Lehmann's bounds on three ¹Σ⁺ levels of NeHe¹⁰⁺ at R = 0.5 bohr

Two electrons move in the continuum around fixed nuclei: Ne and He are a distance R apart, where R = 0.5. In atomic units Ĥ = h₁ + h₂ + 1/r₁₂, with h = −∇²/2 − 10/r_Ne − 2/r_He. Energies omit the nuclear repulsion, 20/0.5 = 40. The point group is C∞v, of whose rotations about the z axis only multiples of 45° are used to sort the states. In the sector ¹Σ⁺ (totally symmetric), the levels are E₀ ≤ E₁ ≤ …, with each multiplet counted once. Enclose the lowest few together.

Energy bounds are rounded outwards (lower ones and ρ down, upper ones up), and certified gaps are rounded up. Heights above E₀ and their percentages come from the printed bounds.

The states of h below −6.2 are counted by the eigenvalues above 1 of its Birman–Schwinger kernel. Expanding that in 1300 Sturmians, with a bound on the rest, shows that eigenvalue number 15 is at most 0.886, so there are only 14: 6×σ + 3×π + δ. Gaussian orbitals |i⟩ approximate those, and 6×σ + 3×π + δ more, marked °, allow for correlation. Bounds on their residuals prove h ≥ Σ eᵢ|i⟩⟨i| − 6.2(1 − P), where P projects on all 28. These are the main ones used below, with their radius about the centre of charge, their mean inverse distance from each kind of centre (which shows where they sit) and their e:

orbital | √⟨r²⟩ | ⟨1/r_Ne⟩ | ⟨1/r_He⟩ | e
1σ | 0.191 | 9.99 | 2.02 | −54.020
2σ | 0.488 | 2.63 | 3.47 | −18.557
3σ | 0.632 | 2.59 | 1.24 | −14.922
4σ | 0.88 | 1.52 | 1.83 | −8.694
5σ | 1.1 | 1.23 | 1.38 | −8.056
6σ | 1.3 | 1.20 | 0.75 | −6.998
7σ° | 0.91 | 2.05 | 2.01 | −3.230

Without repulsion a configuration has its bare energy, the sum of its e. A state with an electron outside P is only known to lie above −54.020 − 6.2 = −60.220, a ceiling on every bound from these orbitals. Bazley's projection restores part of the repulsion: by Cauchy–Schwarz, 1/r₁₂ is at least the operator that is (Q r₁₂ Q)⁻¹ on a set Q of configurations and 0 elsewhere, so that replacement lowers every level.

Alone in Q, a configuration is lifted by 1/⟨r₁₂⟩, which is less than its true ⟨1/r₁₂⟩, while the others stay at their bare energies. The lowest few are:

sector | configuration | bare | ⟨r₁₂⟩ | bare + 1/⟨r₁₂⟩ | ⟨1/r₁₂⟩
¹Σ⁺ | (1σ)² | −54.020 − 54.020 = −108.040 | 0.2189 | −103.47 | 6.25
¹Σ⁺ | 1σ 2σ | −54.020 − 18.557 = −72.577 | 0.5073 | −70.61 | 2.64
¹Σ⁺ | 1σ 3σ | −54.020 − 14.922 = −68.942 | 0.5636 | −67.17 | 2.49
¹Σ⁺ | 1σ 4σ | −54.020 − 8.694 = −62.714 | 0.8521 | −61.54 | 1.53
¹Σ⁺ | 1σ 5σ | −54.020 − 8.056 = −62.076 | 1.086 | −61.16 | 1.22
¹Σ⁺ | 1σ 6σ | −54.020 − 6.998 = −61.018 | 1.226 | −60.20 | 1.16
¹Σ⁺ | 1σ 7σ° | −54.020 − 3.230 = −57.250 | 0.8071 | −56.01 | 2.04

That projection supplies a ρ ≤ Eₙ. Take the lowest n Ritz functions ψ of K correlated Gaussians, with upper bounds λ and residuals r = (Ĥ − λ)ψ. If their matrix of (Ĥ − x)(Ĥ − ρ) has k negative eigenvalues, then at least k levels lie between x and ρ, so Eₙ₋ₖ > x. That is Lehmann's bound. Even with half its kinetic energy, h is certified to stay above −107. So with T the electrons' kinetic energy and any s > 0, Ĥ + c ≥ (T + s)/2 for c = 214 + s/2. Dividing the product by Ĥ + c gives a weighted bound, in which (ρ + c)μ takes the place of ‖r‖² when x is near λ, for a certified μ ≥ 2⟨r|(T + s)⁻¹|r⟩. For comparison, "one by one" estimates the gap from applying that to single functions from the top down, each taking as its ρ the better of the result for the level above and Bazley's bound on it.

¹Σ⁺ has 12·13/2 (σ⊗σ) + 6·7/2 (π⊗π) + 2·3/2 (δ⊗δ) = 102 configurations. With Q made from the lowest orbitals:

orbitals | size of Q | E₀ ≥ | E₁ ≥ | E₂ ≥ | E₃ ≥
1 | 1 | −103.473 | −72.577 | −68.942 | −62.714
2 | 3 | −103.406 | −70.567 | −68.942 | −62.714
4 | 4 | −103.395 | −70.561 | −68.942 | −62.714
5 | 7 | −103.304 | −70.555 | −67.094 | −62.714
8 | 13 | −103.296 | −70.514 | −67.086 | −62.076
14 | 28 | −103.254 | −70.458 | −67.002 | −61.506
21 | 61 | −103.071 | −70.290 | −66.820 | −61.356
28 | 102 | −102.382 | −70.122 | −66.649 | −61.296

Take n = 3, ρ = −61.3, s = 50 and c = 239. In brackets is each Ritz value's gap to its weighted lower bound, with both rounded outwards:

K | λ₀ | λ₁ | λ₂ | seconds
12 | −101.710 (2.647) | −69.262 (27.635) | −66.061 (25.268) | 0.5
24 | −101.901 (0.478) | −69.909 (5.231) | −66.494 (4.747) | 0.9
48 | −101.939 (0.057) | −70.023 (0.579) | −66.559 (0.540) | 2.1
96 | −101.9439 (0.0048) | −70.035 (0.044) | −66.566 (0.055) | 5.5
192 | −101.94431 (0.00041) | −70.0357 (0.0062) | −66.5666 (0.0075) | 18
384 | −101.944345 (0.000044) | −70.03586 (0.00073) | −66.5667 (0.0012) | 72

At K = 384, the certified gaps compare with the estimates from the matrix's diagonal alone:

level | ‖r‖²/(ρ − λ) | unweighted gap | μ(ρ + c)/(ρ − λ) | weighted gap | one by one
E₀ | 48.0/40.644345 ≈ 1.2 | 1.2 | 9.74×10⁻⁶·177.7/40.644345 ≈ 4.3×10⁻⁵ | 0.000044 | 5.2×10⁻⁵
E₁ | 55.3/8.73586 ≈ 6.3 | 6.9 | 3.52×10⁻⁵·177.7/8.73586 ≈ 0.00072 | 0.00073 | 0.0018
E₂ | 54.3/5.2667 ≈ 10 | 9.9 | 3.03×10⁻⁵·177.7/5.2667 ≈ 0.0010 | 0.0012 | 0.0010

level | leading configurations (uncertified) | best enclosure | height above E₀
E₀ | (1σ)² over 99% | [−101.944389, −101.944345] | —
E₁ | 1σ 2σ 99% | [−70.03659, −70.03586] | [31.907755, 31.908529] (±0.0012%)
E₂ | 1σ 3σ 98% | [−66.5679, −66.5667] | [35.376445, 35.377689] (±0.0018%)